A one-dimensional atom A₂B₂C with contact forces

The real line holds two bosons A of mass 9 and charge −1, two bosons B of mass 5 and charge −1 and a fixed centre C of charge 1. H = Σpᵢ²/2mᵢ + Σgᵢⱼδ(xᵢ − xⱼ) over ten pairs (ħ = 1), with the charges' products g(AA) = 1, g(AB) = 1, g(AC) = −1, g(BB) = 1 and g(BC) = −1. Is A₂B₂C stable, and where is the bottom E of its spectrum?

Decimal bounds are rounded outwards (lower ones down, upper ones up). Percentages come from the printed bounds.

A pair of reduced mass μ has the cusp exp(−κ|x|), with κ = −μg: κ(AA) = −1 × 9/2 = −9/2, κ(AB) = −1 × 45/14 = −45/14, κ(AC) = 1 × 9 = 9, κ(BB) = −1 × 5/2 = −5/2 and κ(BC) = 1 × 5 = 5. So AC is bound at −½ × 9 × 1 = −9/2 and BC is bound at −½ × 5 × 1 = −5/2.

Share each particle's kinetic energy equally among its attractive pairs (one for A, one for B), which then have reduced masses μ(AC) = 9 and μ(BC) = 5. Dropping the AA, AB and BB repulsion leaves E ≥ −Σμg²/2 = −14.

Barta: E is at least the least Hψ/ψ of any positive ψ. The product ψ of the ten cusps cancels every δ, and decays in each gap at the rate a = Σκ of the pairs spanning it. With vᵢ = −∂ᵢ ln ψ/mᵢ, the 16 orderings up to reflection have
ordering | a | v | Hψ/ψ = −Σ½mv²
AABBC | −27/14, 36/7, 197/14, 28 | 3/14, −11/14, −25/14, −39/14, 0 | −425/14
AABCB | −27/14, 36/7, 197/14, −55/14 | 3/14, −11/14, −25/14, 0, −11/14 | −25/2
AACBB | −27/14, 36/7, −20/7, −55/14 | 3/14, −11/14, 0, 3/14, −11/14 | −65/14
ABABC | −27/14, 4/7, 197/14, 28 | 3/14, −1/2, −3/2, −39/14, 0 | −425/14
ABACB | −27/14, 4/7, 197/14, −55/14 | 3/14, −1/2, −3/2, 0, −11/14 | −25/2
ABBAC | −27/14, 4/7, 113/14, 28 | 3/14, −1/2, −3/2, −31/14, 0 | −2795/98
ABBCA | −27/14, 4/7, 113/14, −27/14 | 3/14, −1/2, −3/2, 0, −3/14 | −653/98
ABCAB | −27/14, 4/7, 4/7, −55/14 | 3/14, −1/2, 0, 1/2, −11/14 | −7/2
ABCBA | −27/14, 4/7, 4/7, −27/14 | 3/14, −1/2, 0, 1/2, −3/14 | −163/98
ACABB | −27/14, 113/14, −20/7, −55/14 | 3/14, 0, 17/14, 3/14, −11/14 | −17/2
ACBAB | −27/14, 113/14, 4/7, −55/14 | 3/14, 0, 3/2, 1/2, −11/14 | −17/2
BAABC | −55/14, 4/7, 197/14, 28 | 11/14, −1/2, −3/2, −39/14, 0 | −3155/98
BAACB | −55/14, 4/7, 197/14, −55/14 | 11/14, −1/2, −3/2, 0, −11/14 | −1405/98
BABAC | −55/14, 4/7, 113/14, 28 | 11/14, −1/2, −3/2, −31/14, 0 | −425/14
BACAB | −55/14, 4/7, 4/7, −55/14 | 11/14, −1/2, 0, 1/2, −11/14 | −523/98
BBAAC | −55/14, −20/7, 113/14, 28 | 11/14, −3/14, −17/14, −31/14, 0 | −425/14
The least value, in BAABC, proves E ≥ −3155/98 ≥ −32.1939. The rate between B and A₂BC is −55/14, so ψ is not normalizable and is no trial state.

The v need not be a gradient. Squaring ∂ᵢ + mᵢvᵢ proves E ≥ −max Σ½mv² whenever the separation speeds of two neighbours, before and after their exchange, add up to at least −2g: −2 for AA, −2 for AB, 2 for AC, −2 for BB and 2 for BC. The centre C keeps v = 0. The optimum rounds to this, with v reversed and negated in mirror images.
ordering | v | Σ½mv²
AABBC | −0.01, 0, −0.54, −1.49, 0 | 6.2797
AABCB | −0.01, −0.15, −1.5, 0, 0.53 | 6.42895
AACBB | −0.14, −1.13, 0, 0.51, 0.01 | 6.48475
ABABC | −0.01, −0.02, −0.25, −1.53, 0 | 6.13495
ABACB | −0.01, −0.46, −1.08, 0, 0.49 | 6.3785
ABBAC | −0.01, −0.07, −0.47, −1.1, 0 | 6.00995
ABBCA | 0, −0.16, −0.96, 0, 0.92 | 6.1768
ABCAB | −0.03, −1.01, 0, 0.92, 0.04 | 6.3671
ABCBA | −0.12, −1.07, 0, 1.07, 0.12 | 5.8541
ACABB | −0.82, 0, 0.87, 0, −0.01 | 6.4321
ACBAB | −0.93, 0, 1, 0.03, 0.01 | 6.39635
BAABC | 0, 0, 0, −1.61, 0 | 6.48025
BAACB | 0, −0.15, −1.15, 0, 0.39 | 6.43275
BABAC | 0, 0, −0.69, −1.07, 0 | 6.3423
BACAB | 0, −0.85, 0, 0.85, 0 | 6.5025
BBAAC | 0, 0, −0.19, −1.18, 0 | 6.42825
In BAACB, for instance, BA has −0.15 − 0.45 = −0.6 with ABACB, AA has 2 × (−1) = −2, AC has 1.15 + 0.85 = 2 with BACAB and CB has 0.39 + 1.61 = 2 with BAABC. Hence E ≥ −6.5025.

For an upper bound, let the rate in a gap depend freely on the two groups that it separates: a = 4.2 for A–AB₂C, 0.01 for B–A₂BC, 24.4 for C–A₂B₂, 13 for A₂–B₂C, 5.8 for AB–ABC, 11.3 for AC–AB₂, 2.4 for B₂–A₂C and 16.6 for BC–A₂B.
ordering | probability | v | Σ½mv² | contacts Σga
AABBC | under 0.0001 | −7/15, −44/45, −0.72, −1.56, 0 | 12.66 | 4.2 + 13 + 16.6 − 24.4 = 9.4
AABCB | 0.0004 | −7/15, −44/45, −0.72, 0, 0.002 | 6.578 | 4.2 + 13 − 16.6 − 0.01 = 0.59
AACBB | 0.0030 | −7/15, −44/45, 0, 0.478, 0.002 | 5.853 | 4.2 − 13 − 2.4 + 0.01 = −11.19
ABABC | under 0.0001 | −7/15, −0.32, −1.2, −1.56, 0 | 13.80 | 4.2 + 5.8 + 16.6 − 24.4 = 2.2
ABACB | 0.0010 | −7/15, −0.32, −1.2, 0, 0.002 | 7.716 | 4.2 + 5.8 − 16.6 − 0.01 = −6.61
ABBAC | under 0.0001 | −7/15, −0.32, −1.1, −131/90, 0 | 13.79 | 4.2 + 5.8 + 11.3 − 24.4 = −3.1
ABBCA | under 0.0001 | −7/15, −0.32, −1.1, 0, 7/15 | 5.241 | 4.2 + 5.8 − 11.3 − 4.2 = −5.5
ABCAB | 0.0028 | −7/15, −0.32, 0, 193/300, 0.002 | 3.098 | 4.2 − 5.8 − 5.8 + 0.01 = −7.39
ABCBA | under 0.0001 | −7/15, −0.32, 0, 0.32, 7/15 | 2.472 | 4.2 − 5.8 − 5.8 + 4.2 = −3.2
ACABB | 0.0034 | −7/15, 0, 89/90, 0.478, 0.002 | 5.952 | −4.2 − 11.3 + 2.4 + 0.01 = −13.09
ACBAB | 0.0014 | −7/15, 0, 1.1, 193/300, 0.002 | 5.867 | −4.2 − 11.3 + 5.8 + 0.01 = −9.69
BAABC | 0.0002 | −0.002, −193/300, −1.2, −1.56, 0 | 14.43 | 0.01 + 5.8 + 16.6 − 24.4 = −1.99
BAACB | 0.4060 | −0.002, −193/300, −1.2, 0, 0.002 | 8.342 | 0.01 + 5.8 − 16.6 − 0.01 = −10.8
BABAC | 0.0002 | −0.002, −193/300, −1.1, −131/90, 0 | 14.42 | 0.01 + 5.8 + 11.3 − 24.4 = −7.29
BACAB | 0.5810 | −0.002, −193/300, 0, 193/300, 0.002 | 3.725 | 0.01 − 5.8 − 5.8 + 0.01 = −11.58
BBAAC | 0.0006 | −0.002, −0.478, −89/90, −131/90, 0 | 14.51 | 0.01 + 2.4 + 11.3 − 24.4 = −10.69
The unrounded entries give E ≤ −5.6089, and sums of 3, 8 and 24 such functions, with identical particles told apart and then symmetrized, give −5.7271, −5.7938 and −5.8163 (3.4 s).

Against E ≤ −5.8163, relative gaps are 141% for shared kinetic energy, 454% for Barta and 11% for the unrounded v, whose bound is −6.4652 (0.099 s). Dropping the AA repulsion lowers that to −9.013. Dropping the AB repulsion lowers that to −9.519. Dropping the BB repulsion lowers that to −6.778.

The same bound on the fragments gives thresholds of at least −6.3667 for B + A₂BC, at least −6.2501 for B₂ + A₂C, at least −5.2917 for A + AB₂C, at least −5.0331 for AB + ABC, −9/2 for AC + AB₂, at least −3.4723 for A₂ + B₂C, −5/2 for BC + A₂B and 0 for C + A₂B₂. The upper bound is not below the value for B + A₂BC, so stability is left open.